Three-index conditions on a few orbitals: HSN⁺, (7e, 7o)

The model geometry is Cs, with these bond lengths in Å: N–S 1.53; S–H 1.40. Angle: H–S–N 99°. H is the Coulomb Hamiltonian of 7 electrons in the 7 natural orbitals of a ²A′ CASSCF/cc-pVDZ solution, with 8 inner orbitals (7 a′, 1 a″) kept full. This finite model is defined by its integrals in double precision, and its lower bounds say nothing about the continuum.

Orbitals (Cs labels; main atomic weights):
1 (a′): σ(N–S, S–H); S 3p 55%, N 2p 34%
2 (a′): σ(N–S, S–H); S 3p 45%, N 2p 30%
3 (a″): π(N–S); S 3p 57%, N 2p 42%
4 (a′): on N; N 2p 86%, H 1s 9%
5 (a″): π*(N–S); N 2p 57%, S 3p 42%
6 (a′): σ*(N–S); S 3p 48%, N 2p 28%
7 (a′): σ*(S–H); H 1s 44%, S 3p 30%

The determinant Φ with occupations |2221000⟩ and unpaired spins up lies at −452.1285 hartree. E is H's lowest doublet eigenvalue, in millihartree (mEh) from there, and −E will be called the correlation energy. On which orbitals must T1 and T2′ be imposed to mend the DQG lower bound?

Energy bounds are rounded outwards (lower ones down, upper ones up). The gaps and percentages that follow come from the printed numbers.

⟨H⟩ is linear in the one- and two-electron density matrices (the moments), so its minimum under conditions that every state obeys is a lower bound, here certified in interval arithmetic. The minimizing moments are called the optimum. With annihilators a, occupations n = a†a and their total N, ⟨B†B⟩ ≥ 0 for any linear combination B of monomials aa (D), a†a† (Q) or a†a (G). For aaa (T1) or a†aa (T2), the three-electron terms cancel in ⟨B†B + BB†⟩ ≥ 0. T2′ is ⟨B†B + CC†⟩ ≥ 0, where C is of type a†aa and B adds single annihilators to it. With S_z = S = 1/2, the sum rules are ⟨X(N↑ − 4)⟩ = ⟨X(N↓ − 3)⟩ = ⟨XS₊⟩ = 0 for X = 1 or a†a.

Full CI (404 ²A′ functions) gives a state Ψ with the leading weights |2221000⟩ 0.901, |2201200⟩ 0.037, |2211100⟩ 0.012, |2111110⟩ 0.0072, |1211110⟩ 0.0052, |1221001⟩ 0.0031 and occupations 1.969, 1.963, 1.887, 1.002, 0.113, 0.034, 0.032. Ψ proves E ≤ −112.839 and is numerically exact, so a lower bound's gap to that is its own slack. DQG gives E ≥ −122.84 in 1 s, a gap of 10.001 mEh, or 8.9% of the correlation energy.

Restricted to k orbitals, T1 and T2′ are matrices with one row for each operator, or C(2k,3) + 2k C(2k,2) + 2k rows. The DQG optimum, with (uncertified) occupations 1.963, 1.960, 1.870, 0.999, 0.133, 0.039, 0.037, violates them by over 10⁻⁵ on 2 of the 21 pairs, 19 of the 35 triples and 35 of the 35 quadruples of orbitals. An eigenvalue is the least value of a condition's mean square over B with coefficients of norm 1. Each line below adds the conditions on one of the most violated sets to DQG, or on all sets of a size at once, as separate matrices.
orbitals | rows | lowest eigenvalue | E ≥ | DQG gap closed
{3,5} | 32 | −0.0013 | −122.82 | 0.2%
{3,7} | 32 | −0.00023 | −122.84 | 0%
{1,4,7} | 116 | −0.0027 | −122.77 | 0.7%
{1,2,4} | 116 | −0.0021 | −122.82 | 0.2%
{2,4,6} | 116 | −0.0019 | −122.81 | 0.3%
{1,2,4,7} | 288 | −0.0066 | −121.82 | 10%
{1,4,6,7} | 288 | −0.0061 | −122.10 | 7.4%
{1,2,6,7} | 288 | −0.0052 | −122.03 | 8.1%
{1,2,4,6} | 288 | −0.0052 | −122.26 | 5.8%
all pairs | 672 | – | −122.82 | 0.2%
all triples | 4060 | – | −122.53 | 3.1%

Now grow the best of those quadruples, 1, 2 [σ(N–S, S–H)], 4 [on N] and 7 [σ*(S–H)], by adding each time the orbital that exposes the lowest eigenvalue. The DQG optimum violates T1 on the set. Take B₁ = a₇↑a₂↑a₁↑ and B₂ = a₇↑a₄↑a₁↑ (braces are anticommutators).
rounded mean of | Ψ | DQG
{B₁†, B₁} = n₁↑n₂↑n₇↑ + (1−n₁↑)(1−n₂↑)(1−n₇↑) = 1 − n₁↑ − n₂↑ − n₇↑ + n₁↑n₂↑ + n₁↑n₇↑ + n₂↑n₇↑ | 0.0076 | 0.0027
{B₂†, B₂} = n₁↑n₄↑n₇↑ + (1−n₁↑)(1−n₄↑)(1−n₇↑) | 0.0060 | 0.0020
{B₁†, B₂} = [n₁↑n₇↑ − (1−n₁↑)(1−n₇↑)]a†₂↑a₄↑ = −(1 − n₁↑ − n₇↑)a†₂↑a₄↑ | −0.0044 | −0.0049
In the last column the cross term's size exceeds the Cauchy–Schwarz limit √(0.0027×0.0020) = 0.0023. For B = B₁ + B₂, ⟨B†B + BB†⟩ = 0.0027 + 0.0020 − 2×0.0049 = −0.0051, against 0.0048 in Ψ.
The DQG optimum violates T2′ on the set. Take B₁ = a†₂↓a₂↑a₁↑, B₂ = a†₄↓a₇↑a₂↑ and B₃ = a†₄↓a₇↑a₁↑.
rounded mean of | Ψ | DQG
{B₁†, B₁} = n₁↑n₂↑(1−n₂↓) + (1−n₁↑)(1−n₂↑)n₂↓ = n₂↓ + n₁↑n₂↑ − n₁↑n₂↓ − n₂↑n₂↓ | 0.0117 | 0.0072
{B₂†, B₂} = n₂↑(1−n₄↓)n₇↑ + (1−n₂↑)n₄↓(1−n₇↑) | 0.0095 | 0.0054
{B₃†, B₃} = n₁↑(1−n₄↓)n₇↑ + (1−n₁↑)n₄↓(1−n₇↑) | 0.0091 | 0.0036
{B₁†, B₂} = −[n₂↑ + (1−n₂↑)]a†₁↑a†₄↓a₇↑a₂↓ = −a†₁↑a†₄↓a₇↑a₂↓ | −0.0023 | −0.0030
{B₁†, B₃} = [n₁↑ + (1−n₁↑)]a†₂↑a†₄↓a₇↑a₂↓ = a†₂↑a†₄↓a₇↑a₂↓ | 0.0011 | 0.0026
{B₂†, B₃} = [(1−n₄↓)n₇↑ − n₄↓(1−n₇↑)]a†₂↑a₁↑ = −(n₄↓ − n₇↑)a†₂↑a₁↑ | 0.0034 | 0.0036
For B = B₁ + B₂ − B₃, the last column gives ⟨B†B + BB†⟩ = 0.0072 + 0.0054 + 0.0036 − 2×0.0030 − 2×0.0026 − 2×0.0036 = −0.0022, against 0.0167 in Ψ. With 288 rows on {1,2,4,7} (1.5 s), E ≥ −121.82: 10% of the DQG gap is closed.

Adding orbital 3, 5 or 6 would expose an eigenvalue of −0.0037, −0.0039 or −0.0073, so 6 [σ*(N–S)] is next. The previous optimum violates T1 on the enlarged set. Take B₁ = a₇↑a₂↑a₁↑, B₂ = a₆↑a₄↑a₂↑ and B₃ = a₇↑a₄↑a₂↑.
rounded mean of | Ψ | optimum
{B₁†, B₁} = n₁↑n₂↑n₇↑ + (1−n₁↑)(1−n₂↑)(1−n₇↑) = 1 − n₁↑ − n₂↑ − n₇↑ + n₁↑n₂↑ + n₁↑n₇↑ + n₂↑n₇↑ | 0.0076 | 0.0059
{B₂†, B₂} = n₂↑n₄↑n₆↑ + (1−n₂↑)(1−n₄↑)(1−n₆↑) | 0.0066 | 0.0055
{B₃†, B₃} = n₂↑n₄↑n₇↑ + (1−n₂↑)(1−n₄↑)(1−n₇↑) | 0.0059 | 0.0043
{B₁†, B₂} = −[n₂↑ + (1−n₂↑)]a†₁↑a†₇↑a₆↑a₄↑ = −a†₁↑a†₇↑a₆↑a₄↑ | 0.0050 | 0.0064
{B₁†, B₃} = −[n₂↑n₇↑ − (1−n₂↑)(1−n₇↑)]a†₁↑a₄↑ = (1 − n₂↑ − n₇↑)a†₁↑a₄↑ | −0.0005 | −0.0005
{B₂†, B₃} = [n₂↑n₄↑ − (1−n₂↑)(1−n₄↑)]a†₆↑a₇↑ = −(1 − n₂↑ − n₄↑)a†₆↑a₇↑ | 0.0027 | 0.0052
For B = B₁ − B₂ + B₃, the last column gives ⟨B†B + BB†⟩ = 0.0059 + 0.0055 + 0.0043 − 2×0.0064 − 2×0.0005 − 2×0.0052 = −0.0085, against 0.0037 in Ψ.
The previous optimum violates T2′ on the enlarged set. Take B₁ = a†₇↑a₆↓a₁↓, B₂ = a†₇↑a₆↓a₂↓ and B₃ = a†₆↑a₇↓a₁↓, with {B₂†, B₃} = 0.
rounded mean of | Ψ | optimum
{B₁†, B₁} = n₁↓n₆↓(1−n₇↑) + (1−n₁↓)(1−n₆↓)n₇↑ = n₇↑ + n₁↓n₆↓ − n₁↓n₇↑ − n₆↓n₇↑ | 0.0137 | 0.0134
{B₂†, B₂} = n₂↓n₆↓(1−n₇↑) + (1−n₂↓)(1−n₆↓)n₇↑ | 0.0129 | 0.0108
{B₃†, B₃} = n₁↓(1−n₆↑)n₇↓ + (1−n₁↓)n₆↑(1−n₇↓) | 0.0085 | 0.0083
{B₁†, B₂} = [n₆↓(1−n₇↑) − (1−n₆↓)n₇↑]a†₁↓a₂↓ = (n₆↓ − n₇↑)a†₁↓a₂↓ | −0.0114 | −0.0119
{B₁†, B₃} = −[n₁↓ + (1−n₁↓)]a†₆↑a†₆↓a₇↓a₇↑ = −a†₆↑a†₆↓a₇↓a₇↑ | −0.0021 | −0.0041
For B = 2B₁ + 2B₂ + B₃, the last column gives ⟨B†B + BB†⟩ = 4×0.0134 + 4×0.0108 + 0.0083 − 8×0.0119 − 4×0.0041 = −0.0065, against 0.0153 in Ψ. With 580 rows on {1,2,4,6,7} (2.8 s), E ≥ −118.76: 41% of the DQG gap is closed.

Adding orbital 3 or 5 would expose an eigenvalue of −0.0053 or −0.0042, so 3 [π(N–S)] is next. The previous optimum violates T1 on the enlarged set. Take B₁ = a₇↓a₄↑a₃↓, B₂ = a₇↓a₃↑a₂↓, B₃ = a₆↓a₃↑a₂↓ and B₄ = a₇↓a₃↑a₁↓, with {B₁†, B₃} = 0.
rounded mean of | Ψ | optimum
{B₁†, B₁} = n₃↓n₄↑n₇↓ + (1−n₃↓)(1−n₄↑)(1−n₇↓) = 1 − n₃↓ − n₄↑ − n₇↓ + n₃↓n₄↑ + n₃↓n₇↓ + n₄↑n₇↓ | 0.01848 | 0.02060
{B₂†, B₂} = n₂↓n₃↑n₇↓ + (1−n₂↓)(1−n₃↑)(1−n₇↓) | 0.00950 | 0.00893
{B₃†, B₃} = n₂↓n₃↑n₆↓ + (1−n₂↓)(1−n₃↑)(1−n₆↓) | 0.00616 | 0.00879
{B₄†, B₄} = n₁↓n₃↑n₇↓ + (1−n₁↓)(1−n₃↑)(1−n₇↓) | 0.01025 | 0.00821
{B₁†, B₂} = [n₇↓ + (1−n₇↓)]a†₃↓a†₄↑a₃↑a₂↓ = a†₃↓a†₄↑a₃↑a₂↓ | −0.00303 | −0.00590
{B₁†, B₄} = [n₇↓ + (1−n₇↓)]a†₃↓a†₄↑a₃↑a₁↓ = a†₃↓a†₄↑a₃↑a₁↓ | 0.00363 | 0.00592
{B₂†, B₃} = [n₂↓n₃↑ − (1−n₂↓)(1−n₃↑)]a†₇↓a₆↓ = −(1 − n₂↓ − n₃↑)a†₇↓a₆↓ | 0.00110 | 0.00154
{B₂†, B₄} = [n₃↑n₇↓ − (1−n₃↑)(1−n₇↓)]a†₂↓a₁↓ = −(1 − n₃↑ − n₇↓)a†₂↓a₁↓ | 0.00495 | 0.00486
{B₃†, B₄} = [n₃↑ + (1−n₃↑)]a†₂↓a†₆↓a₇↓a₁↓ = a†₂↓a†₆↓a₇↓a₁↓ | −0.00186 | −0.00176
For B = 2B₁ + 3B₂ − B₃ − 3B₄, the last column gives ⟨B†B + BB†⟩ = 4×0.02060 + 9×0.00893 + 0.00879 + 9×0.00821 − 12×0.00590 − 12×0.00592 − 6×0.00154 − 18×0.00486 − 6×0.00176 = −0.00367, against 0.07105 in Ψ. With 1,024 rows on {1,2,3,4,6,7} (4.8 s), E ≥ −117.84: 50% of the DQG gap is closed.

Orbital 5 [π*(N–S)] comes last. The previous optimum violates T1 on the enlarged set. Take B₁ = a₆↑a₃↓a₂↓ and B₂ = a₅↓a₃↓a₃↑.
rounded mean of | Ψ | optimum
{B₁†, B₁} = n₂↓n₃↓n₆↑ + (1−n₂↓)(1−n₃↓)(1−n₆↑) = 1 − n₂↓ − n₃↓ − n₆↑ + n₂↓n₃↓ + n₂↓n₆↑ + n₃↓n₆↑ | 0.0086 | 0.0106
{B₂†, B₂} = n₃↑n₃↓n₅↓ + (1−n₃↑)(1−n₃↓)(1−n₅↓) | 0.0007 | 0.0000
{B₁†, B₂} = [n₃↓ + (1−n₃↓)]a†₂↓a†₆↑a₅↓a₃↑ = a†₂↓a†₆↑a₅↓a₃↑ | 0.0011 | 0.0026
In the last column B₂ has a mean square of about zero, which by Cauchy–Schwarz leaves no room for such a cross term. For B = B₁ − 3B₂, ⟨B†B + BB†⟩ = 0.0106 + 9×0.0000 − 6×0.0026 = −0.0050, against 0.0083 in Ψ.
The previous optimum violates T2′ on the enlarged set. Take B₁ = a†₅↑a₅↓a₂↓ and B₂ = a†₆↑a₅↓a₃↓.
rounded mean of | Ψ | optimum
{B₁†, B₁} = n₂↓(1−n₅↑)n₅↓ + (1−n₂↓)n₅↑(1−n₅↓) = n₅↑ − n₂↓n₅↑ + n₂↓n₅↓ − n₅↑n₅↓ | 0.0131 | 0.0136
{B₂†, B₂} = n₃↓n₅↓(1−n₆↑) + (1−n₃↓)(1−n₅↓)n₆↑ | 0.0009 | 0.0003
{B₁†, B₂} = −[n₅↓ + (1−n₅↓)]a†₂↓a†₆↑a₅↑a₃↓ = −a†₂↓a†₆↑a₅↑a₃↓ | 0.0016 | 0.0034
In the last column the cross term's size exceeds the Cauchy–Schwarz limit √(0.0136×0.0003) = 0.0020. For B = B₁ − 3B₂, ⟨B†B + BB†⟩ = 0.0136 + 9×0.0003 − 6×0.0034 = −0.0041, against 0.0116 in Ψ. With 1,652 rows on {1,2,3,4,5,6,7} (13 s), E ≥ −113.402: 94% of the DQG gap is closed, and 0.563 mEh (0.50% of the correlation energy) is left.

So 6 of the 7 orbitals, with 62% of the rows, bring 53% of what all 7 gain.